Quenched free energy of a disordered hard-core gas on a chain

No two neighbouring sites of an infinite chain may both be occupied. A step adds a site, with weight u if occupied or v if empty. Steps are independently of type A with (u, v) = (1, 4) or B with (u, v) = (4, 1), with probabilities 2/3 and 1/3. Bound γ = lim ⟨ln Z⟩/N = −βf per step.

Bounds are rounded outwards (lower ones down, upper ones up), as are the least and greatest ratios below. Gaps come from the printed numbers.

The state is the last site, empty or occupied. From the old state (row) to the new (column), the transfer matrices are A = [4 1; 4 0] and B = [1 4; 1 0].

By Jensen, averaging Z itself bounds γ from above: (2/3)A + (1/3)B = [3 2; 3 0] has the characteristic polynomial λ² − 3λ − 6 and top eigenvalue (3 + √33)/2 ≈ 4.3723, so γ ≤ 1.4753. Multiplying each type's matrix by some c > 0 only adds ⟨ln c⟩ to γ, but can improve this annealed bound (Morita). Annealing shifts the types' frequencies to 0.756 and 0.244, and c = (3, 5) counters that. It gives [29 26; 29 0]/3, with eigenvalue (29 + √3857)/6 ≈ 15.1841, and subtracting (2/3) ln 3 + (1/3) ln 5 leaves γ ≤ 1.4514. Such weights on runs of 2, 3 and 4 steps give 1.44499, 1.44429 and 1.444187. From below, ln Z is convex in the entries' logarithms, so each entry may be replaced by its geometric mean: [2.51984 1.58740; 2.51984 0] has eigenvalue 3.6237, and γ ≥ 1.2874.

End the product of matrices with the column e = (4, 3), which doesn't change γ. A step M after the k steps W multiplies Z by a weighted mean of the ratios of WMe's components to We's, whatever came earlier. So the mean logarithms of the least and greatest ratio bound γ.
k = 0: Ae = (19, 16): 19/4 to 16/3; Be = (16, 4): 4/3 to 4. So (2/3) ln(19/4) + (1/3) ln(4/3) ≤ γ ≤ (2/3) ln(16/3) + (1/3) ln 4, or 1.134 ≤ γ ≤ 1.579.
k = 1: AAe = (92, 76): 19/4 to 92/19; ABe = (68, 64): 68/19 to 4; BAe = (83, 19): 19/4 to 83/16; BBe = (32, 16): 2 to 4. So (2/3) ln(19/4) + (2/9) ln(68/19) + (1/9) ln 2 ≤ γ ≤ (4/9) ln(92/19) + (1/3) ln 4 + (2/9) ln(83/16), or 1.399 ≤ γ ≤ 1.529.
k = 2: AAAe = (444, 368): 111/23 to 92/19; AABe = (336, 272): 68/19 to 84/23; ABAe = (351, 332): 351/68 to 83/16; ABBe = (144, 128): 2 to 36/17; BAAe = (396, 92): 396/83 to 92/19; BABe = (324, 68): 68/19 to 324/83; BBAe = (159, 83): 159/32 to 83/16; BBBe = (96, 32): 2 to 3. So 1.420 ≤ γ ≤ 1.456.
k = 3: AAAAe = (2144, 1776): 111/23 to 536/111; AAABe = (1616, 1344): 404/111 to 84/23; AABAe = (1736, 1404): 351/68 to 31/6; AABBe = (704, 576): 44/21 to 36/17; ABAAe = (1676, 1584): 396/83 to 4.775; ABABe = (1364, 1296): 3.886 to 324/83; ABBAe = (719, 636): 159/32 to 719/144; ABBBe = (416, 384): 26/9 to 3; BAAAe = (1916, 444): 111/23 to 479/99; BAABe = (1424, 336): 356/99 to 84/23; BABAe = (1679, 351): 351/68 to 5.183; BABBe = (656, 144): 164/81 to 36/17; BBAAe = (764, 396): 396/83 to 764/159; BBABe = (596, 324): 596/159 to 324/83; BBBAe = (491, 159): 159/32 to 491/96; BBBBe = (224, 96): 7/3 to 3. The unrounded ratios give 1.440 ≤ γ ≤ 1.451.

Gaps are relative to the plain annealed bound's excess over the last row's midpoint, 0.0311.
k | sequences | γ ≥ | γ ≤ | gap | time
3 | 16 | 1.440 | 1.451 | 35% | <0.01 s
4 | 32 | 1.4423 | 1.4451 | 9.0% | <0.01 s
5 | 64 | 1.44391 | 1.44470 | 2.5% | <0.01 s
6 | 128 | 1.44402 | 1.44425 | 0.74% | <0.01 s
7 | 256 | 1.444152 | 1.444213 | 0.20% | <0.01 s
8 | 512 | 1.444161 | 1.444179 | 0.058% | <0.01 s
10 | 2,048 | 1.4441715 | 1.4441729 | 0.0045% | 0.01 s
12 | 8,192 | 1.44417238 | 1.44417250 | 0.00039% | 0.04 s

The periodic chain ABA = [84 5; 80 4] grows at 1.4952 per step, above γ. Long pure stretches, with eigenvalues 2 + 2√2 and (1 + √17)/2, give 1.3632, below γ.